Three different atoms in a one-dimensional trap

Atoms A, B and C of masses 2, 6 and 1 move on a continuous line, each in a harmonic trap with ħ = ω = 1. Pairs repel by gδ(x − x′), with g(AB) = 2, g(AC) = 10 and g(BC) = 2. E is the third level of even parity of the internal motion, without the centre of mass's ½.

Bounds are rounded outwards (lower ones down, upper ones up). Gaps come from the printed numbers.

In mass-scaled coordinates this is a plane oscillator, where a pair of reduced mass μ makes a δ line of strength γ = g√μ: 2√(3/2) = 2.4495 for AB, 10√(2/3) = 8.1650 for AC and 2√(6/7) = 1.8516 for BC. Each ordering fills a wedge of angle φ, with cos²φ = (3/2) × (2/3)/2² = 1/4 (60.00°) for BAC, cos²φ = (3/2) × (6/7)/6² = 1/28 (79.11°) for ABC and cos²φ = (2/3) × (6/7)/1² = 4/7 (40.89°) for ACB. Free levels are 1, 3, 3, 3, 5, 5, 5, 5, …, and hard cores on all three pairs give 3 + 180°/79.11° in ABC, so 3 ≤ E ≤ 5.276.

In the free states with (2, 0), (1, 1) and (0, 2) quanta along and across AB, √π V = 2.4495 × [[1, 0, 0], [0, 0, 0], [0, 0, 1/2]] + 8.1650 × [[11/32, −0.0765, 9/32], [−0.0765, 9/16, 0.3827], [9/32, 0.3827, 19/32]] + 1.8516 × [[0.4662, 0.1172, 0.0517], [0.1172, 0.1033, −0.2484], [0.0517, −0.2484, 0.9305]] ≈ [[6.119, −0.408, 2.392], [−0.408, 4.784, 2.665], [2.392, 2.665, 7.796]], with eigenvalues 2.460, 5.977 and 10.262, so first order estimates 3 + 5.977/√π = 6.372, beyond even the hard-core value.

Weinstein weakens each line by letting it act on only n Hermite modes. With G their free resolvent, each negative eigenvalue of 1/γ + G(ε) is a level lifted above ε. Take ε = 3.35 and the mode exp(−x²/2), which leaves 2.85 for the motion across. On one line G = Γ(−1.175)/2Γ(−0.675) = −0.6786. Between lines √π G = Σⱼ C(2j, j) 4⁻ʲ cos²ʲφ/(2j + 1 − ε):
AB and AC: −1/2.35 − (1/8)/0.35 + (3/128)/1.65 + (5/1024)/3.65 + 0.00107/5.65 + …, so the whole series gives G = −0.4327
AB and BC: −1/2.35 − (1/56)/0.35 + (3/6272)/1.65 + 1.42×10⁻⁵/3.65 + 4.45×10⁻⁷/5.65 + …, so G = −0.2687
AC and BC: −1/2.35 − (2/7)/0.35 + (6/49)/1.65 + (20/343)/3.65 + (10/343)/5.65 + …, so G = −0.6449.
On AB, AC and BC, 1/γ + G = [[0.4082 − 0.6786, −0.4327, −0.2687], [−0.4327, 0.1225 − 0.6786, −0.6449], [−0.2687, −0.6449, 0.5401 − 0.6786]], with eigenvalues −1.28, −0.018 and 0.334. Of four free levels under 3.35, two can stay, so E ≥ 3.35. At 3.4, [[−0.159, −0.402, −0.260], [−0.402, −0.445, −0.581], [−0.260, −0.581, −0.027]] lifts one of four, too few.

Rayleigh–Ritz with polynomials in each wedge's polar coordinates gives upper bounds. Gaps are relative to the shift from 3, about 1.37.
n | trial functions | lower | upper | gap | time
1 | hard cores | 3.35 | 5.28 | 141% | 0.11 s
2 | 19 | 4.23 | 4.54 | 23% | 0.12 s
4 | 61 | 4.3688 | 4.3700 | 0.088% | 0.10 s
8 | 127 | 4.36962 | 4.36983 | 0.015% | 0.15 s
16 | 271 | 4.369769 | 4.369827 | 0.0042% | 0.30 s
32 | 433 | 4.369808 | 4.369827 | 0.0014% | 0.87 s
So 4.369808 ≤ E ≤ 4.369827. Eight modes give 4.028 without AB (whose trial ⟨V⟩ is 0.070), 3.964 without AC (whose trial ⟨V⟩ is 0.127) and 3.857 without BC (whose trial ⟨V⟩ is 0.405).

The same methods enclose the other low levels of this symmetry.
level | free | bounds (lower at n = 8) | all cores hard
lowest | 1 | [2.7190, 2.7203] | 1 + 180°/79.11° ≈ 3.275 in ABC
second | 3 | [3.633868, 3.633916] | 1 + 180°/60.00° ≈ 4.000 in BAC
fourth | 3 | [4.6304, 4.6342] | 1 + 180°/40.89° ≈ 5.402 in ACB
fifth | 5 | [5.285973, 5.285980] | 1 + 360°/79.11° ≈ 5.551 in ABC
sixth | 5 | [5.59762, 5.59778] | 3 + 180°/60.00° ≈ 6.000 in BAC

Scaling all couplings:
g(AB), g(AC), g(BC) | lower at n = 16 | upper
0.2, 1, 0.2 | 3.303337 | 3.303348
1, 5, 1 | 3.968901 | 3.968953
4, 20, 4 | 4.766736 | 4.766811
20, 100, 20 | 5.19583 | 5.19612